Is Seidl's plan optimal for three electrons with a softened Coulomb repulsion?

On a continuous line, the unit cells from x = 0 to 12 have constant densities ρ = A 0.3, B 0.25, C 0.15, D 0.25, E 0.25, F 0.25, G 0.1, H 0.15, J 0.45, K 0.2, L 0.45, M 0.2. Pairs at distance d repel with w = 1/√(d² + 6.25). V is the least mean repulsion of any plan, a joint distribution of the 3 positions with density ρ.

Bounds on V are rounded outwards (lower ones down, upper ones up), and percentages come from the printed numbers. Numbers after “at least” are rounded down, and those after “within” up, as is the constant κ.

With ∫xρ = 18.8 and ∫x²ρ = 156.800, the mean d² of a pair is at most (156.800 − 353.44/3) ≈ 38.99, which would need a fixed centre of mass. As w is falling and convex in d², V ≥ 0.446.

The running totals of ρ are 0.3, 0.55, 0.7, 0.95, 1.2, 1.45, 1.55, 1.7, 2.15, 2.35, 2.8, 3. Seidl's plan puts particles where they reach t, t + 1 and t + 2, for t uniform in (0, 1), moving linearly through
t | positions | repulsion, at the unrounded positions
0 | 0, 4.2, 8.67 | 0.511
0.15 | 0.5, 4.8, 9 | 0.519
0.2 | 0.67, 5, 9.25 | 0.515
0.3 | 1, 5.4, 9.75 | 0.507
0.35 | 1.2, 5.6, 10 | 0.505
0.45 | 1.6, 6, 10.22 | 0.513
0.55 | 2, 7, 10.44 | 0.527
0.7 | 3, 8, 10.78 | 0.569
0.8 | 3.4, 8.22, 11 | 0.577
0.95 | 4, 8.56, 11.75 | 0.562
1 | 4.2, 8.67, 12 | 0.557
Integrating over t gives V ≤ 0.5348832. The plan would be optimal if w were convex in d, but w is concave below d ≈ 1.77. The tangent at d = 3.19 stays under w down to 0, and using it on that stretch makes w convex and gives V ≥ 0.5346850. The two differ because neighbours come within 2.78.

A plan on cell centres becomes a continuous one, with the same distances, when all particles slide together across their cells. This one gives V ≤ 0.5420:
probability | cells | d | repulsion, rounded
0.15 | AEJ | 4, 8, 4 | 0.2120 + 0.1193 + 0.2120 = 0.5433
0.05 | AEK | 4, 9, 5 | 0.2120 + 0.1071 + 0.1789 = 0.4980
0.1 | AFK | 5, 9, 4 | 0.1789 + 0.1071 + 0.2120 = 0.4980
0.05 | BFK | 4, 8, 4 | 0.2120 + 0.1193 + 0.2120 = 0.5433
0.1 | BFL | 4, 9, 5 | 0.2120 + 0.1071 + 0.1789 = 0.4980
0.1 | BGL | 5, 9, 4 | 0.1789 + 0.1071 + 0.2120 = 0.4980
0.15 | CHL | 5, 8, 3 | 0.1789 + 0.1193 + 0.2561 = 0.5543
0.1 | DJL | 5, 7, 2 | 0.1789 + 0.1345 + 0.3123 = 0.6257
0.15 | DJM | 5, 8, 3 | 0.1789 + 0.1193 + 0.2561 = 0.5543
0.05 | EJM | 4, 7, 3 | 0.2120 + 0.1345 + 0.2561 = 0.6026

For a lower bound, take any plan and round each coordinate up or down at random, independently and without bias, to a mesh of spacing h. That adds a variance of h²/6 on average, so if w″ ≤ κ the repulsion rises by at most κh²/6 for each pair, or κh²/2 in all. Here w″ peaks at d² = 9.375, and κ = 0.013 suffices. Whatever the plan, each cell's weight goes equally to its ends, giving node occupations m. So for any potential u on the nodes, the rounded plan costs at least the mesh bound, Σmu + min(repulsion − Σu), minimized over all their configurations. For h = 1, with an optimal u rounded:
x = 0, 1, 2, 3, 4, 5, 6, 7, 8, 9, 10, 11, 12: m = 0.15, 0.275, 0.2, 0.2, 0.25, 0.25, 0.175, 0.125, 0.3, 0.325, 0.325, 0.325, 0.1; u = 0, 0.0454, 0.0907, 0.128, 0.1764, 0.1764, 0.1764, 0.1873, 0.2064, 0.2173, 0.172, 0.1156, 0.0563
Rounded down, Σmu is 0.43035 and the minimum is 0.10414, with particles at 1, 5 and 10.

Finer meshes, with upper bounds from sliding plans across cells of side h (the best of which stands for V in gap/V), give
h | nodes | mesh bound | κh²/2, rounded up | V ≥ | V ≤ | gap/V | time
1 | 13 | 0.5344 | 0.0065 | 0.5279 | 0.5420 | 2.6% | 0.02 s
1/2 | 25 | 0.5346 | 0.0017 | 0.5329 | 0.5368 | 0.73% | 0.01 s
1/4 | 49 | 0.53485 | 0.00041 | 0.53444 | 0.53531 | 0.16% | 0.03 s
1/8 | 97 | 0.534866 | 0.000102 | 0.534764 | 0.534994 | 0.043% | 0.1 s
1/16 | 193 | 0.534882 | 0.000026 | 0.534856 | 0.534910 | 0.010% | 0.6 s
1/32 | 385 | 0.5348820 | 0.0000064 | 0.5348756 | 0.5348902 | 0.0027% | 5 s

The best of these bounds are 0.5348756 ≤ V ≤ 0.5348832, so Seidl's plan is within 0.0015%, but not proved optimal. Changing the range in w = 1/√(d² + s), and taking the better of the mesh h = 1/16 and the bounds from Seidl's plan:
s | V ≥ | V ≤ | Seidl's plan | which is
1 | 0.6031 | 0.6032 | 0.6032 | optimal, as the tangent at d = 1.28 leaves w unchanged at all its distances
2.25 | 0.5838 | 0.5839 | 0.5839 | optimal, as the tangent at d = 1.91 leaves w unchanged at all its distances
16 | 0.457507 | 0.457526 | 0.457818 | too high by at least 0.063%
56.25 | 0.31921 | 0.31923 | 0.32288 | too high by at least 1.1%